Closed-walk bounds for the Γ-matrix Kitaev model on a five-coordinated tetragonal net, K = (3, 2, 3)

Spins 3/2, each with five anticommuting Hermitian matrices Γ that square to 1, sit on an infinite five-coordinated tetragonal net. Its 3D cell has four sites (A1 to A4), and A4(0,0,−2) is A4 shifted by (0,0,−2) cells. Each cell's ten bonds form three symmetry classes:
class 1, K₁ = 3: A1–A3, A1–A4(0,0,−2), A2–A3(0,0,−2), A2–A4 (making chains)
class 2, K₂ = 2: A1–A2, A3–A4 (making dimers)
class 3, K₃ = 3: A1–A2(0,−1,0), A1–A2(0,−1,−1), A3–A4(−1,0,0), A3–A4(−1,0,1) (making chains)
A site uses a different Γ for each of its bonds in H = Σ K ΓᵢΓⱼ. Bound the ground-state energy per site, e, without assuming a flux sector.

Bounds are rounded outwards (lower ones down, upper ones up). Gaps come from the printed bounds.

Kitaev's mapping turns H into free Majorana fermions with conserved bond signs uᵢⱼ = −uⱼᵢ = ±1. For the best signs, e = −⟨|ε|⟩/2, averaged over the eigenvalues ε of Mᵢⱼ = iKuᵢⱼ. Row sums show |ε| ≤ 14. The moments μₙ = ⟨εⁿ⟩ count closed walks, and odd loops cancel against their reverses. Let w₁, w₂, w₃, w₄ be the mean product of iu around these loops, from −1 (π flux) to 1:
w₁: A1–A2–A4–A3, two squares a cell
w₂: A1–A3–A4(−1,0,1)–A3(0,0,1)–A1(0,0,1)–A2(0,−1,0), four hexagons a cell
w₃: A1–A2–A1(0,1,1)–A2(0,0,1)–A1(0,0,1)–A2(0,−1,0), two hexagons a cell
w₄: A1–A3–A4–A2–A3(0,0,−2)–A4(0,0,−2), two hexagons a cell
With ΣK² = 40 at A1,
  μ₂ = 40
  μ₄ = 2860 + 144w₁
  μ₆ = 244360 + 28944w₁ + 8748w₂ + 1944w₃ + 1944w₄
  μ₈ = 22850284 + 4443552w₁ + 2169504w₂ + 508032w₃ + 518400w₄ + 921456v
where −1 ≤ v ≤ 1 averages the 74 further loops a cell that 8 steps can trace.

Cauchy–Schwarz gives e ≥ −√μ₂/2 ≥ −3.1623. An even polynomial that touches t = |ε| from above at 4 and 9 uses more:
  265680 + 26365t² − 230t⁴ + t⁶ − 158184t = (t − 4)²(t − 9)²(205 + 26t + t²) ≥ 0.
Averaging gives 158184⟨|ε|⟩ ≤ 906840 − 4176w₁ + 8748w₂ + 1944w₃ + 1944w₄, which is at most 923652, at w₁ = −1, w₂ = 1, w₃ = 1 and w₄ = 1. So e ≥ −25657/8788 > −2.9196.

For a trial sector, take u = 1 along each bond as listed, but −1 on A1–A4(0,0,−2), A2–A3(0,0,−2), A2–A4 and A2(0,1,0)–A4(0,1,0), repeated by (1,1,0), (1,−1,−1) and (0,0,1). Then w₁ = −1, w₂ = 1, w₃ = 1 and w₄ = 1, and this sector has μ₄ = 2716 and μ₆ = 228052. Hölder's inequality gives e ≤ −√(μ₂³/μ₄)/2 ≤ −2.4271, and polynomials under |ε| of degree 8 and 32 give −2.6851 and −2.8356. An uncertified band sum is −2.8441.

Any even polynomial above |ε| on [0, 14] bounds e from below once every loop is given its worst flux. A linear program picks one of each degree, and Sturm's theorem checks it. The last two columns describe the uncertified optimum, and like the gap they use the loop relations.
degree | loop types | e ≥ | with loop relations | relative gap to −2.8356 | touches at t | w₁, w₂, w₃, w₄
2 | 0 | −3.1623 | −3.1623 | 12% | 6.3 | –
4 | 1 | −3.0469 | −3.0469 | 7.5% | 5.7, 14.0 | −1
6 | 4 | −2.9157 | −2.9157 | 2.8% | 4.2, 9.5 | −1, 1, 1, 1
8 | 18 | −2.9095 | −2.8993 | 2.2% | 3.9, 9.1, 14.0 | −1, 1, 1, 1
10 | 112 | −2.9088 | −2.8729 | 1.3% | 3.2, 7.5, 10.6 | −1, 1, 1, 1
The 2028 loop relations at degree 10 are among the linear inequalities that follow when two loops' signs fix that of a third.

The best lower bound is the table's entry for degree 10 with loop relations, from a separate polynomial that isn't printed. So −2.8729 ≤ e ≤ −2.8356. At degree 10 with the loop relations, w₁ ≥ 0.38 would force e ≥ −2.8353, so over 31% of those squares have π flux; and w₂ ≤ −0.46 would force e ≥ −2.8355, so over 27% of those hexagons have zero flux. The 0.0373 between the bounds is too wide for this energy argument to fix the sign of w₁, w₂ or w₃. Only w₁, w₂ and w₃ were tested in this way.